Spin-polarized electrons in a Landau level at ν = 4/5 with V₁, V₃, V₅ and V₇ repulsion: bounds in the thermodynamic limit

Spin-polarized electrons are restricted to a Landau level of the infinite plane, at filling ν = 4/5. Pairs of relative angular momentum m have the energies V₁ = 1, V₃ = 0.6, V₅ = 0.4 and V₇ = 0.2, and the others none. The magnetic length is 1. Bound e, the least energy per particle of a translation-invariant state.

Bounds are rounded outwards (lower ones down, upper ones up). Gaps come from the printed numbers.

Uniform Hartree–Fock has e₀ = 2ν Σ V_m = 3.52. Fourier components b_G of the local filling add Σ b_G² U(G)/(2ν), where U = 4 Σ V_m L_m(G²) exp(−G²/2) = (44/5 − (124/5) G² + 20 G⁴ − (116/15) G⁶ + (3/2) G⁸ − (23/150) G¹⁰ + (7/900) G¹² − (1/6300) G¹⁴) exp(−G²/2). These periodic states (the crystals are triangular), averaged over translations, bound e from above. Each shows its first shells with |b_G| > 0.002, with U at the unrounded G, and r collects the other shells and the rounding.
Stripes of wave number 1.05, G ≈ 1.05, 2.10, 3.15: e₀ + (5/8)·[2·0.187²·(−1.507) + 2·0.151²·(−1.237) + 2·0.101²·(−0.778) + r] ≤ 3.408, with r ≈ −0.003.
Hole crystal, G ≈ 1.20, 2.09, 2.41: e₀ + (5/8)·[6·0.139²·(−1.437) + 6·0.067²·(−1.238) + 6·0.047²·(−1.045) + r] ≤ 3.3844, with r ≈ −0.0032.
Two-hole bubbles, G ≈ 0.85, 1.48, 1.70: e₀ + (5/8)·[6·0.137²·(−0.858) + 6·0.053²·(−1.080) + 6·0.027²·(−1.064) + r] ≤ 3.433, with r ≈ −0.02.
Three-hole bubbles, G ≈ 0.70, 1.20, 1.39: e₀ + (5/8)·[6·0.136²·0.539 + 6·0.050²·(−1.437) + 6·0.023²·(−1.167) + r] ≤ 3.526, with r ≈ −0.026.

The pair projector on m has the Fourier transform 4π L_m(q²) exp(−q²/2), with Laguerre's L_m. A positive-definite interaction costs at least its Hartree energy less its self-energy, which for that projector is ν − (−1)^m per particle. Pairs with even m don't occur, so their energies can be changed freely, and the others can be lowered. So use any pair energies w_m with w_m ≤ V_m for odd m and P(x) = Σ w_m L_m(x) ≥ 0 for x = q² ≥ 0. As hole pairs can't be negative, the number of pairs per particle at each odd m is also at least 2(2ν − 1)/ν = 3/2. Then e ≥ 33/10 − (1/5) Σ_even w_m + (3/10) Σ_odd w_m.

The table gives the best such bound, with w_m to six places, as more m are used. It also describes the dual optimum (uncertified): the rings where P = 0, which carry all its structure factor, and its pairs per particle in each channel, which would be 8/5 without correlations.
m ≤ | e ≥ | gap | first rings, q | pairs, m = 1, 3, … | time
0 | 3.3000 | 62% | – | – | 7 ms
2 | 3.3000 | 62% | – | – | 0.1 s
4 | 3.3000 | 62% | – | – | 70 ms
6 | 3.3000 | 62% | – | – | 50 ms
8 | 3.3000 | 62% | – | – | 0.3 s
12 | 3.3012 | 61% | 1.21, 2.26, 3.37 | 1.50, 1.50, 1.50, 1.50 | 0.4 s
20 | 3.3091 | 56% | 1.18, 2.18, 2.73 | 1.51, 1.50, 1.50, 1.50 | 0.8 s
32 | 3.3124 | 53% | 1.17, 2.09, 2.41 | 1.51, 1.50, 1.50, 1.50 | 1 s
So 3.3124 ≤ e ≤ 3.3844, with the lower bound from the row m ≤ 32, whose own certificate isn't printed. Gaps are shares of e₀ − 3.3844 = 0.1356, and include the trial state's error.

Other fillings, with m ≤ 20:
ν | e ≥ | e ≤ | best state tried
1/6 | 0.0000 | 0.1540 | electron crystal
1/4 | 0.2850 | 0.6463 | two-electron bubbles
1/3 | 0.7104 | 1.0109 | two-electron bubbles
2/5 | 1.0530 | 1.3700 | two-electron bubbles
1/2 | 1.5961 | 1.8696 | three-electron bubbles